A donor off centre in a square quantum well in a magnetic field

An electron between hard walls at z = 0 and 0.5 has H = ½(p + A)² − 1/r, with r measured from z = 0.1875 on the axis, and A = 2.5(−y, x), in effective atomic units. In the continuum, enclose E, the lowest level with L_z = 0, measured from 2π² + 2.5.

Bounds are rounded outwards (lower ones down, upper ones up), with the costs Δ rounded down, and θ and the lowest K up. Percentages come from the printed bounds, and the one after “at most” is rounded up.

With ρ the distance in the plane, 1/r ≤ 1/ρ, and dropping the diamagnetic term gives the two-dimensional level n = 1/2, E ≥ −2 − 2.5, the last term being B(L_z − 1)/2.

Subband n is sin(nπz/0.5). The next six subbands, 2, 3, 4, 5, 6 and 7, cost 3, 8, 15, 24, 35 and 48 times 2π² more than the lowest, or at least Δ = 59.2, 157, 296, 473, 690 and 947. Hydrogen's ground state and the diamagnetic inequality give ⟨1/r⟩ ≤ √(2⟨K⟩) for the whole kinetic energy K. The ratio of that bound to K's excess over the threshold falls as K grows. So in the higher subbands it is greatest at their lowest K, about 81.5, where it's √163/59.2 ≤ θ = 0.22. So 0.78Δ is left after the attraction. Let V(ρ) be the elements of 1/r from the lowest subband, with V₁ the diagonal one. Keeping that subband alone, the planar well of depth V₁ bounds E from above. Completing a square with each higher subband's remaining cost gives the deeper well W = V₁ + ΣV²/(0.78Δ), which bounds it from below. The table shows three of the V. Its W sums five, unrounded, and charges the rest of the variance to the sixth Δ.
ρ | 1/ρ | V₁ | V to 2 | V to 3 | V to 4 | variance of 1/r | W | 0.94/ρ − 0.24 + 3.125ρ²
0.02 | 50.0 | 17.4 | 7.5 | −4.6 | −7.1 | 170 | 19.1 | 46.8
0.03 | 33.3 | 14.8 | 5.6 | −3.5 | −4.8 | 78 | 15.7 | 31.1
0.05 | 20.0 | 11.5 | 3.5 | −2.3 | −2.4 | 25 | 11.9 | 18.6
0.08 | 12.5 | 8.80 | 2.0 | −1.4 | −1.0 | 7.1 | 8.90 | 11.5
0.1 | 10.0 | 7.60 | 1.5 | −1.0 | −0.62 | 3.6 | 7.65 | 9.19
0.2 | 5.00 | 4.49 | 0.40 | −0.31 | −0.069 | 0.26 | 4.49 | 4.59
0.3 | 3.33 | 3.15 | 0.15 | −0.12 | −0.0099 | 0.039 | 3.15 | 3.17
0.4 | 2.50 | 2.42 | 0.073 | −0.060 | −8.0e-4 | 0.0090 | 2.42 | 2.61
0.7 | 1.43 | 1.41 | 0.015 | −0.013 | 7.2e-4 | 4.1e-4 | 1.41 | 2.63
1 | 1.00 | 0.994 | 0.0054 | −0.0046 | 3.4e-4 | 5.1e-5 | 0.994 | 3.83
The last column is proved to exceed W, so E ≥ −2.5 + 0.24 − 0.94²/(2·0.5²) ≥ −4.03. The mean squared separation along z is 0.25·(19/192 − 0.5/π²) ≈ 0.01207, so far out V₁ ≈ 1/ρ − 0.00604/ρ³.

Fine staircases put V₁'s level between −2.7934 and −2.7856, so E ≤ −2.7856. All the V² add up to the variance of 1/r in the lowest subband, so W's sum can stop after a few terms, with the remainder charged to the next Δ:
terms | next Δ | lower | gap/binding | seconds
0 | 59.2 | −2.8493 | 2.3% | 0.4
1 | 157 | −2.8256 | 1.4% | 0.4
2 | 296 | −2.8203 | 1.2% | 0.4
3 | 473 | −2.8189 | 1.2% | 0.4
5 | 947 | −2.8179 | 1.2% | 0.4
So one subband misses at most 1.2% of the binding energy, which is taken at the upper bound. The staircases' own error is 24% of the last gap.

The one-subband state has ⟨ρ⟩ ≈ 0.435 and ⟨V₁⟩ ≈ 3.17, and ⟨V²⟩/Δ is 0.82/59.2 ≈ 0.014 for 2, 0.34/157 ≈ 0.0022 for 3, 0.54/296 ≈ 0.0018 for 4, 0.034/473 ≈ 7.2e-5 for 5 and 0.13/690 ≈ 1.9e-4 for 6 (uncertified).

Scaling the whole geometry, with each E measured from its own subband:
width | θ | lower | upper | gap/binding
0.15 | 0.064 | −3.32132 | −3.31509 | 0.19%
0.3 | 0.13 | −3.0624 | −3.0474 | 0.49%
0.4 | 0.18 | −2.9295 | −2.9066 | 0.79%
0.5 | 0.22 | −2.8179 | −2.7856 | 1.2%
0.6 | 0.27 | −2.7237 | −2.6795 | 1.6%